Handy–Bessis bounds for the well x¹⁰ − 2x⁸ + 2x⁶

A particle on the whole line has H = p² + V, with V = x¹⁰ − 2x⁸ + 2x⁶ and ħ = 2m = 1. Bound the lowest level, E₀.

Bounds, including derived ones, are rounded outwards (lower ones down, upper ones up). Widths come from the printed numbers.

The lowest state has no node, so μₜ = ∫xᵗψ dx are the moments of a positive measure. For a test function h, (H − E)h = R with
  R = −h″ + (x¹⁰ − 2x⁸ + 2x⁶ − E)h.
At E = E₀, ∫Rψ dx = 0. Taking h = xᵗ for even t gives
  μₜ₊₁₀ − 2μₜ₊₈ + 2μₜ₊₆ − Eμₜ − t(t − 1)μₜ₋₂ = 0
With μ₀ = 1, in terms of E, μ₂, μ₄, μ₆ and μ₈,
  μ₁₀ = E − 2μ₆ + 2μ₈
  μ₁₂ = 2 + 2E + Eμ₂ − 4μ₆ + 2μ₈
  μ₁₄ = 4 + 2E + 12μ₂ + 2Eμ₂ + Eμ₄ − 4μ₆
  μ₁₆ = 4 + 24μ₂ + 2Eμ₂ + 30μ₄ + 2Eμ₄ + Eμ₆ − 4μ₈
  μ₁₈ = −4E + 24μ₂ + 60μ₄ + 2Eμ₄ + 64μ₆ + 2Eμ₆ − 8μ₈ + Eμ₈

Their Hankel matrix must be positive. For instance,
  μ₆μ₁₀ − μ₈² = Eμ₆ − 2μ₆² + 2μ₆μ₈ − μ₈² ≥ 0
  μ₈μ₁₂ − μ₁₀² = −E² + 4Eμ₆ + 2μ₈ − 2Eμ₈ + Eμ₂μ₈ − 4μ₆² + 4μ₆μ₈ − 2μ₈² ≥ 0
Where that fails, some h has R > 0, which the integral above forbids at E₀. At E = 1,
  h = x⁴ − 7x² + 12.5
  h″ = 12x² − 14
  R = x¹⁴ − 9x¹² + 28.5x¹⁰ − 39x⁸ + 25x⁶ − x⁴ − 5x² + 1.5
R is positive, with minimum 0.18 at x ≈ ±0.672. As h > 0 too, the local energy E + R/h exceeds E, and E₀ > 1 (Barta).
At E = 1.2,
  h = x⁶ + 5x⁴ − 49x² + 80.7
  h″ = 30x⁴ + 60x² − 98
  R = x¹⁶ + 3x¹⁴ − 57x¹² + 188.7x¹⁰ − 259.4x⁸ + 160.2x⁶ − 36x⁴ − 1.2x² + 1.16
R is positive, with minimum 0.19 at x ≈ ±0.576. Also h > 0, so E₀ > 1.2.
At E = 1.6,
  h = x⁶ − 15x⁴ + 80x² − 103
  h″ = 30x⁴ − 180x² + 160
  R = x¹⁶ − 17x¹⁴ + 112x¹² − 293x¹⁰ + 366x⁸ − 207.6x⁶ − 6x⁴ + 52x² + 4.8
R is positive, with minimum 4.8 at x = 0. Here h changes sign at x ≈ ±1.36. Kept only where h < 0, so that hR < 0, the test function is a trial state of energy below E, so E₀ < 1.6.
At E = 1.3,
  h = x⁸ − 6.4x⁶ − 10x⁴ + 130x² − 204
  h″ = 56x⁶ − 192x⁴ − 120x² + 260
  R = x¹⁸ − 8.4x¹⁶ + 4.8x¹⁴ + 137.2x¹² − 484x¹⁰ + 666.7x⁸ − 455.68x⁶ + 205x⁴ − 49x² + 5.2
R is positive, with minimum 0.80 at x ≈ ±0.488. Here h changes sign at x ≈ ±1.62, so E₀ < 1.3.
The table has the best bounds found as more moments are used, each with an exactly checked h. Diagonalization guides the search for E. The interval's width is relative to the first excitation energy, E₁ − E₀ ≈ 3.52.

moments up to | largest parity block | E₀ | width | seconds
x¹⁰ | 3 | ≥ −0.1 | — | 0.02
x¹² | 4 | ≥ −0.1 | — | 0.02
x¹⁴ | 4 | ≥ 1.06 | — | 0.03
x¹⁶ | 5 | [1.210, 1.48] | 0.077 | 0.04
x²⁰ | 6 | [1.213, 1.257] | 0.013 | 0.04
x²⁴ | 7 | [1.229, 1.249] | 0.0057 | 0.05
x²⁸ | 8 | [1.2345, 1.2392] | 0.0013 | 0.06
x³² | 9 | [1.23815, 1.2389] | 2.1×10⁻⁴ | 0.09
x⁴⁰ | 11 | [1.238335, 1.238362] | 7.7×10⁻⁶ | 0.1

Any positive factor may multiply both the measure and the test function, which changes the recursion. With moments up to x¹⁶, and factors scaled to the diagonalized state's size:

factor | E₀ | width
exp(−0.4x²) | [1.12, 1.52] | 0.11
exp(−x²) | [0.95, 1.31] | 0.10
exp(−2x²) | [1.11, 1.62] | 0.14
exp(−0.3x⁴) | [0.88, 1.32] | 0.13
exp(−0.7x⁴) | [0.89, 1.43] | 0.15
exp(−2x⁴) | ≤ 2.2 | —

None of these factors narrows the interval.

Let E* be the lowest level for odd states. With test functions x h,
  R = −h″ − 2x⁻¹h′ + (x¹⁰ − 2x⁸ + 2x⁶ − E)h
  μₜ₊₁₀ − 2μₜ₊₈ + 2μₜ₊₆ − Eμₜ − t(t + 1)μₜ₋₂ = 0
  μ₁₀ = E − 2μ₆ + 2μ₈
  μ₁₂ = 6 + 2E + Eμ₂ − 4μ₆ + 2μ₈
  μ₁₄ = 12 + 2E + 20μ₂ + 2Eμ₂ + Eμ₄ − 4μ₆
At E = 4.6,
  h = x⁸ − 50x⁶ + 1000x⁴ − 4370x² + 5690
  h′ = 8x⁷ − 300x⁵ + 4000x³ − 8740x
  h″ = 56x⁶ − 1500x⁴ + 12000x² − 8740
  R = x¹⁸ − 52x¹⁶ + 1102x¹⁴ − 6470x¹² + 16430x¹⁰ − 20124.6x⁸ + 11538x⁶ − 2500x⁴ + 102x² + 46
R is positive, with minimum 31 at x ≈ ±0.473. Also h > 0, so E* > 4.6.
At E = 4.9,
  h = x⁸ − 70x⁴ + 316x² − 396
  h′ = 8x⁷ − 280x³ + 632x
  h″ = 56x⁶ − 840x² + 632
  R = x¹⁸ − 2x¹⁶ − 68x¹⁴ + 456x¹² − 1168x¹⁰ + 1419.1x⁸ − 864x⁶ + 343x⁴ − 148.4x² + 44.4
R is positive, with minimum 1.1 at x ≈ ±1.34. Here h changes sign at x ≈ ±1.64, so E* < 4.9.
Moments up to x⁴⁰ put E* in [4.760027, 4.76013], and E* − E₀ in [3.521665, 3.521795].